A donor and its image at an impenetrable interface

Let r₁ and r₂ be the distances from z = −2 and z = 2 on the axis. An electron is kept to z > 0, with ψ = 0 on the boundary and H = −½∇² + 0.5/r₁ − 1/r₂ (its own image is neglected), in effective atomic units. Enclose E, the lowest level with L_z = 1, in the 3D continuum.

Bounds are rounded outwards (lower ones down, upper ones up), as are the least and greatest ratios before they are added. Gaps come from the printed numbers.

Removing the wall and the repulsion gives E ≥ −1/8.

With ξ, η = (r₁ ± r₂)/4 and ψ = (x + iy) f(ξ)g(η), 2r₁r₂(H − ε)ψ/ψ = α(ξ) + β(η), where
  αf = (1 − ξ²)f″ − 4ξf′ − (8εξ² + 2ξ)f,
  βg = (η² − 1)g″ + 4ηg′ + (8εη² − 6η)g.
For positive f and g that vanish at the wall, min α + min β ≥ 0 proves E ≥ ε, and max α + max β ≤ 0 proves E ≤ ε, since (H − ε)ψ/ψ then has one sign (Barta). Write ε = −p²/8. Put t = (ξ − 1)/(ξ + 1) in f and η = 1 − t in g, with derivatives in t from now on. The form f = e^(−pξ)(ξ + 1)^σ u(t), with σ = 1/p − 2, keeps α bounded. When a quotient's numerator and denominator are expanded in t^j(1 − t)^(n − j), it is a weighted mean of the ratios of their coefficients.

At p = 0.484:
  14641αu = −(14641t − 29282t² + 14641t³)u″ − (29282 − 55690.976t − 1936t²)u′ + (556.718096 − 1032t)u,
  u = 39 + t,
  α = (−7569.994256 + 15999.694096t + 904t²)/[14641(39 + t)],
  with ratios −7569.994256/570999 ≈ −0.0133, 859.705584/1156639 ≈ 0.0007, 9333.69984/585640 ≈ 0.0159.
  βg = −(2t − t²)g″ − (4 − 4t)g′ − (6.234256 − 6.468512t + 0.234256t²)g, and a finite β needs g″(1) = 0,
  g = (1 − t)(29 − 17t + 9t² − 3t³ + 3t⁴ − 2t⁵ + t⁶) = 29 − 46t + 26t² − 12t³ + 6t⁴ − 5t⁵ + 3t⁶ − t⁷,
  β = (3.206576 − 18.4308t + 63.133568t² − 139.098272t³ + 207.783392t⁴ − 171.423184t⁵ + 50.125952t⁶ + 6.937024t⁷ − 0.234256t⁸)/(29 − 17t + 9t² − 3t³ + 3t⁴ − 2t⁵ + t⁶),
  with ratios 3.206576/29 ≈ 0.1106, 7.221808/215 ≈ 0.0336, 23.902096/702 ≈ 0.0340, 32.224592/1318 ≈ 0.0244, 38.677872/1558 ≈ 0.0248, 65.88928/1189 ≈ 0.0554, 41.31488/573 ≈ 0.0721, 4/160 ≈ 0.0250, 2/20 ≈ 0.1000.
Since −0.014 + 0.024 > 0, E ≥ −0.029282.

At p = 0.478:
  57121αu = −(57121t − 114242t² + 57121t³)u″ − (114242 − 212941.352t − 10516t²)u′ − (2491.413436 + 5742t)u,
  u = 32 + t,
  α = (−193967.229952 + 26705.938564t + 4774t²)/[57121(32 + t)],
  with ratios −193967.229952/1827872 ≈ −0.106, −361228.52134/3712865 ≈ −0.097, −162487.291388/1884993 ≈ −0.086.
  βg = −(2t − t²)g″ − (4 − 4t)g′ − (6.228484 − 6.456968t + 0.228484t²)g,
  g = (1 − t)(42 − 24t + 11t² − t³ + t⁴ − t⁵ + t⁶) = 42 − 66t + 35t² − 12t³ + 2t⁴ − 2t⁵ + 2t⁶ − t⁷,
  β = (2.403672 + 0.676272t − 15.076884t² + 4.738748t³ + 82.801224t⁴ − 137.086064t⁵ + 57.086064t⁶ + 6.685452t⁷ − 0.228484t⁸)/(42 − 24t + 11t² − t³ + t⁴ − t⁵ + t⁶),
  with ratios 2.403672/42 ≈ 0.057, 19.905648/312 ≈ 0.064, 56.959836/1019 ≈ 0.056, 63.084788/1913 ≈ 0.033, 72.268264/2261 ≈ 0.032, 98.243784/1725 ≈ 0.057, 45.373964/831 ≈ 0.055, −2/232 ≈ −0.009, 2/29 ≈ 0.069.
Since −0.08 + 0.07 < 0, E ≤ −0.028560.

Polynomials fitted to flatten α and β do better, and are checked exactly. Numerical solutions guide the fits and each ε. The ranges are taken at ε ≈ E, and gaps are relative to the free level's binding 1/8 for charge 1.
degree | range of α | range of β | lower | upper | relative gap | seconds
2 | 2.1e-5 | 6.2 | −0.064 | −0.006 | 0.46 | 0.2
3 | 2.3e-6 | 1.1 | −0.0323 | −0.0236 | 0.070 | 0.1
4 | 2.9e-7 | 0.48 | −0.0311 | −0.0270 | 0.033 | 0.2
6 | 9.0e-9 | 0.024 | −0.02901 | −0.02881 | 0.0016 | 0.1
8 | 4.5e-10 | 0.0012 | −0.0289188 | −0.0289098 | 7.2e-5 | 0.2
11 | 8.7e-12 | 1.0e-5 | −0.028914408 | −0.028914327 | 6.5e-7 | 0.2
α and β approach the separation constants −0.04768 and 0.04768 (uncertified).

Varying the nucleus's z:
nucleus's z | lower | upper
1.4 | −0.02190 | −0.02189
1.8 | −0.02624 | −0.02623
2 | −0.02892 | −0.02891
2.8 | −0.04230 | −0.04229